Testing twelve moments of five fermion modes

The c are fermion operators, and n = c†c. Does any state have these means?
  (a) ⟨n₁⟩ = 0.4, ⟨n₂⟩ = 0.54, ⟨n₃⟩ = 0.4, ⟨n₄⟩ = 0.52, ⟨n₅⟩ = 0.34, ⟨n₁n₅⟩ = 0.32, ⟨n₂n₃⟩ = 0.08, ⟨n₂n₄⟩ = 0.28, ⟨c†₃c₄⟩ = −0.12, ⟨n₂c†₃c₄⟩ = −0.12, ⟨c†₁c†₅c₃c₂⟩ = −0.16, ⟨c†₁c†₅c₄c₂⟩ = 0.34
  (b) ⟨n₁⟩ = 0.76, ⟨n₂⟩ = 0.24, ⟨n₃⟩ = 0.82, ⟨n₄⟩ = 0.82, ⟨n₅⟩ = 0.16, ⟨n₁n₅⟩ = 0.08, ⟨n₂n₃⟩ = 0.2, ⟨n₂n₄⟩ = 0.2, ⟨c†₃c₄⟩ = −0.04, ⟨n₂c†₃c₄⟩ = 0, ⟨c†₁c†₅c₃c₂⟩ = −0.12, ⟨c†₁c†₅c₄c₂⟩ = 0.08
  (c) ⟨n₁⟩ = 0.24, ⟨n₂⟩ = 0.56, ⟨n₃⟩ = 0.52, ⟨n₄⟩ = 0.28, ⟨n₅⟩ = 0.4, ⟨n₁n₅⟩ = 0, ⟨n₂n₃⟩ = 0.36, ⟨n₂n₄⟩ = 0.24, ⟨c†₃c₄⟩ = 0.02, ⟨n₂c†₃c₄⟩ = 0.12, ⟨c†₁c†₅c₃c₂⟩ = −0.3, ⟨c†₁c†₅c₄c₂⟩ = 0.1
  (d) ⟨n₁⟩ = 0.58, ⟨n₂⟩ = 0.18, ⟨n₃⟩ = 0.2, ⟨n₄⟩ = 0.66, ⟨n₅⟩ = 0.58, ⟨n₁n₅⟩ = 0.18, ⟨n₂n₃⟩ = 0, ⟨n₂n₄⟩ = 0.02, ⟨c†₃c₄⟩ = 0.3, ⟨n₂c†₃c₄⟩ = 0, ⟨c†₁c†₅c₃c₂⟩ = 0, ⟨c†₁c†₅c₄c₂⟩ = −0.06

(a) For A = x₁·c†₁c†₅ + x₂·c†₂c†₃ + x₃·c†₂c†₄ with real x, every state has ⟨A†A⟩ = xᵀMx ≥ 0 (the Q condition). Here Mᵢⱼ is the real part of ⟨Oᵢ†Oⱼ⟩, for the operators O in A. The given means are real, so the adjoint of each operator has the same mean:
  M₁₁ = 1 − ⟨n₁⟩ − ⟨n₅⟩ + ⟨n₁n₅⟩; M₁₂ = ⟨c†₁c†₅c₃c₂⟩; M₁₃ = ⟨c†₁c†₅c₄c₂⟩
  M₂₂ = 1 − ⟨n₂⟩ − ⟨n₃⟩ + ⟨n₂n₃⟩; M₂₃ = −⟨c†₃c₄⟩ + ⟨n₂c†₃c₄⟩
  M₃₃ = 1 − ⟨n₂⟩ − ⟨n₄⟩ + ⟨n₂n₄⟩
With the given numbers, M = [[0.58, −0.16, 0.34], [−0.16, 0.14, 0], [0.34, 0, 0.22]]. No principal 2 × 2 minor is negative. Completing squares,
  50xᵀMx = (1/7)(−8x₁ + 7x₂)² + (1/11)(17x₁ + 11x₃)² − (494/77)x₁².

The squared forms are independent, so a negative coefficient makes xᵀMx negative for some x, and no state has these means. For example, A = c†₁c†₅ + c†₂c†₃ − c†₂c†₄ demands 3 − ⟨n₁⟩ − 2⟨n₂⟩ − ⟨n₃⟩ − ⟨n₄⟩ − ⟨n₅⟩ + 2⟨c†₃c₄⟩ + ⟨n₁n₅⟩ + ⟨n₂n₃⟩ + ⟨n₂n₄⟩ − 2⟨n₂c†₃c₄⟩ + 2⟨c†₁c†₅c₃c₂⟩ − 2⟨c†₁c†₅c₄c₂⟩ ≥ 0, but 3 − 0.4 − 2·0.54 − 0.4 − 0.52 − 0.34 + 2·(−0.12) + 0.32 + 0.08 + 0.28 − 2·(−0.12) + 2·(−0.16) − 2·0.34 = −0.06.

(b) With the given numbers, M = [[0.16, −0.12, 0.08], [−0.12, 0.14, 0.04], [0.08, 0.04, 0.14]]. Completing squares,
  50xᵀMx = (1/2)(4x₁ − 3x₂ + 2x₃)² + (5/2)(x₂ + 2x₃)² − 5x₃².

No state has these means: A = c†₁c†₅ + c†₂c†₃ − c†₂c†₄ demands 3 − ⟨n₁⟩ − 2⟨n₂⟩ − ⟨n₃⟩ − ⟨n₄⟩ − ⟨n₅⟩ + 2⟨c†₃c₄⟩ + ⟨n₁n₅⟩ + ⟨n₂n₃⟩ + ⟨n₂n₄⟩ − 2⟨n₂c†₃c₄⟩ + 2⟨c†₁c†₅c₃c₂⟩ − 2⟨c†₁c†₅c₄c₂⟩ ≥ 0, but 3 − 0.76 − 2·0.24 − 0.82 − 0.82 − 0.16 + 2·(−0.04) + 0.08 + 0.2 + 0.2 + 2·(−0.12) − 2·0.08 = −0.04.

(c) With the given numbers, M = [[0.36, −0.3, 0.1], [−0.3, 0.28, 0.1], [0.1, 0.1, 0.4]]. Completing squares,
  50xᵀMx = (5/4)(x₁ + x₂ + 4x₃)² + (1/204)(−65x₁ + 51x₂)² − (202/51)x₁².

No state has these means: A = 2c†₁c†₅ + 2c†₂c†₃ − c†₂c†₄ demands 9 − 4⟨n₁⟩ − 5⟨n₂⟩ − 4⟨n₃⟩ − ⟨n₄⟩ − 4⟨n₅⟩ + 4⟨c†₃c₄⟩ + 4⟨n₁n₅⟩ + 4⟨n₂n₃⟩ + ⟨n₂n₄⟩ − 4⟨n₂c†₃c₄⟩ + 8⟨c†₁c†₅c₃c₂⟩ − 4⟨c†₁c†₅c₄c₂⟩ ≥ 0, but 9 − 4·0.24 − 5·0.56 − 4·0.52 − 0.28 − 4·0.4 + 4·0.02 + 4·0.36 + 0.24 − 4·0.12 + 8·(−0.3) − 4·0.1 = −0.24.

(d) With the given numbers, M = [[0.02, 0, −0.06], [0, 0.62, −0.3], [−0.06, −0.3, 0.18]]. Completing squares,
  50xᵀMx = (x₁ − 3x₃)² + (1/31)(31x₂ − 15x₃)² − (225/31)x₃².

No state has these means: A = 2c†₁c†₅ + c†₂c†₃ + 2c†₂c†₄ demands 9 − 4⟨n₁⟩ − 5⟨n₂⟩ − ⟨n₃⟩ − 4⟨n₄⟩ − 4⟨n₅⟩ − 4⟨c†₃c₄⟩ + 4⟨n₁n₅⟩ + ⟨n₂n₃⟩ + 4⟨n₂n₄⟩ + 4⟨n₂c†₃c₄⟩ + 4⟨c†₁c†₅c₃c₂⟩ + 8⟨c†₁c†₅c₄c₂⟩ ≥ 0, but 9 − 4·0.58 − 5·0.18 − 0.2 − 4·0.66 − 4·0.58 − 4·0.3 + 4·0.18 + 4·0.02 + 8·(−0.06) = −0.26.